Lower bounds from smaller clusters, for a negative biexciton with hole mass 10 and electron mass 1 in a plane

Five point charges move in a continuous plane, with H = Σ pᵢ²/2mᵢ + Σᵢ<ⱼ qᵢqⱼ/rᵢⱼ and ħ = 1. Particles 1 to 5 have charges +1, +1, −1, −1, −1 and masses 10, 10, 1, 1, 1. E is the bottom of the spectrum, at zero total momentum. No exclusion principle is imposed, as if identical particles were bosons or all had different internal states. Labels such as 13 name groups of particles. Bound E by splitting H.

Bounds are rounded outwards (lower ones down, upper ones up). Gaps, and percentages of them, come from the printed numbers.

If H is split into pieces, E is at least the sum of their ground energies. An attraction −g/r with kinetic energy νk²/2, where the momentum k is conjugate to the separation, has the ground energy −2g²/ν. An isolated pair has ν = 1/mᵢ + 1/mⱼ:
attracting pairs | g | ν | energy alone
13, 14, 15, 23, 24, 25 | 1 | 1.1 | −20/11

Drop the repulsions (12, 34, 35, 45) and divide each particle's kinetic energy equally among its attractions. Rounded down, the pairs get ν₁₃ = ν₁₄ = ν₁₅ = ν₂₃ = ν₂₄ = ν₂₅ = 8/15, so E ≥ −2[6 × 1/(8/15)] = −22.500. Tuning the shares was found to gain under 1%.

At zero total momentum p₁ can be eliminated, and any combination Σcₙpₙ with cⱼ − cᵢ = 1 (and c₁ = 0) is conjugate to the separation of i and j. A semidefinite program picks
k₁₃ = 0.224p₂ + p₃ + 0.133p₄ + 0.133p₅, ν₁₃ = 0.664
k₁₄ = 0.224p₂ + 0.133p₃ + p₄ + 0.133p₅, ν₁₄ = 0.664
k₁₅ = 0.224p₂ + 0.133p₃ + 0.133p₄ + p₅, ν₁₅ = 0.664
k₂₃ = −0.224p₂ + 0.776p₃ − 0.091p₄ − 0.091p₅, ν₂₃ = 0.664
k₂₄ = −0.224p₂ − 0.091p₃ + 0.776p₄ − 0.091p₅, ν₂₄ = 0.664
k₂₅ = −0.224p₂ − 0.091p₃ − 0.091p₄ + 0.776p₅, ν₂₅ = 0.664
To three decimals, Σνk² is 0.2p₂² + 1.098p₃² + 1.098p₄² + 1.098p₅² + 0.2p₂·p₃ + 0.2p₂·p₄ + 0.2p₂·p₅ + 0.2p₃·p₄ + 0.2p₃·p₅ + 0.2p₄·p₅, and twice the kinetic energy is 0.2p₂² + 1.1p₃² + 1.1p₄² + 1.1p₅² + 0.2p₂·p₃ + 0.2p₂·p₄ + 0.2p₂·p₅ + 0.2p₃·p₄ + 0.2p₃·p₅ + 0.2p₄·p₅. Unrounded, the latter minus the former is positive semidefinite. So E ≥ −2[6 × 1/0.664] ≥ −18.073.

A triple can also keep part of a repulsion. Each takes a positive part of the kinetic form, which fixes its three ν (rounded here, with their shares of the isolated values; the rest of each is spent in triples that lack that pair). Its energy is at least inf (hφ)/φ for its Hamiltonian h and any φ > 0 (Barta). Here log φ is a polynomial of 255 terms in compactified distances, and Bernstein expansions verify the infimum. With optimized shares:
134 (and likewise 135, 145, 234, 235, 245): potential −0.39/r₁₃ − 0.39/r₁₄ + 0.5/r₃₄, with ν₁₃ = 0.2846 (26%), ν₁₄ = 0.2846 (26%), ν₃₄ = 0.1696 (8.5%). Its pair 13 alone would have −1.069, and the triple is above −1.0806.
123 (and likewise 124, 125): potential −0.22/r₁₃ − 0.22/r₂₃ + (1/3)/r₁₂, with ν₁₃ = 0.2155 (20%), ν₂₃ = 0.2155 (20%), ν₁₂ = 0.0007 (0.35%). Its pair 13 alone would have −0.4492, and the triple is above −0.4526.
So E ≥ −6 × 1.0806 − 3 × 0.4526 ≥ −7.842.

From above, 300 correlated Gaussians give E ≤ −4.750, in ball arithmetic. Relative to that energy:
pieces | E ≥ | gap | seconds
pairs, equal shares | −22.500 | 374% | –
pairs, mixed momenta | −18.073 | 280% | 0.02
triples | −7.842 | 65% | 47
Thus −7.842 ≤ E ≤ −4.750, from the row for triples. Triples close 77% of the gap that pairs leave.

The rest is uncertified. The triples' own trial energies add up to −7.763, so up to about 2.6% of their gap comes from bounding them, and the rest from the splitting. With the repulsions dropped, the best triples would give about −16.9. In the Gaussian state the repulsion is 1.95 (12) and 4.32 (34, 35, 45), or 47% of the pairs' gap of 13.323. Each triple's mean in that state exceeds its bound. The last column is the loss, relative to |E|, of the best splitting without that triple and its copies.
triple | mean | excess, over all copies | loss without it
134 (×6) | −0.6871 | 2.3610 | 80%
123 (×3) | −0.2095 | 0.7293 | 42%

The relaxations' optimal ⟨1/r⟩, beside the Gaussian state's:
pairs | coupling | pairs' optimum | triples' optimum | Gaussians
12 | +1 | dropped | 0.92 | 1.95
13, 14, 15, 23, 24, 25 | −1 | 6.02 | 2.7 | 2.63
34, 35, 45 | +1 | dropped | under 0.01 | 1.44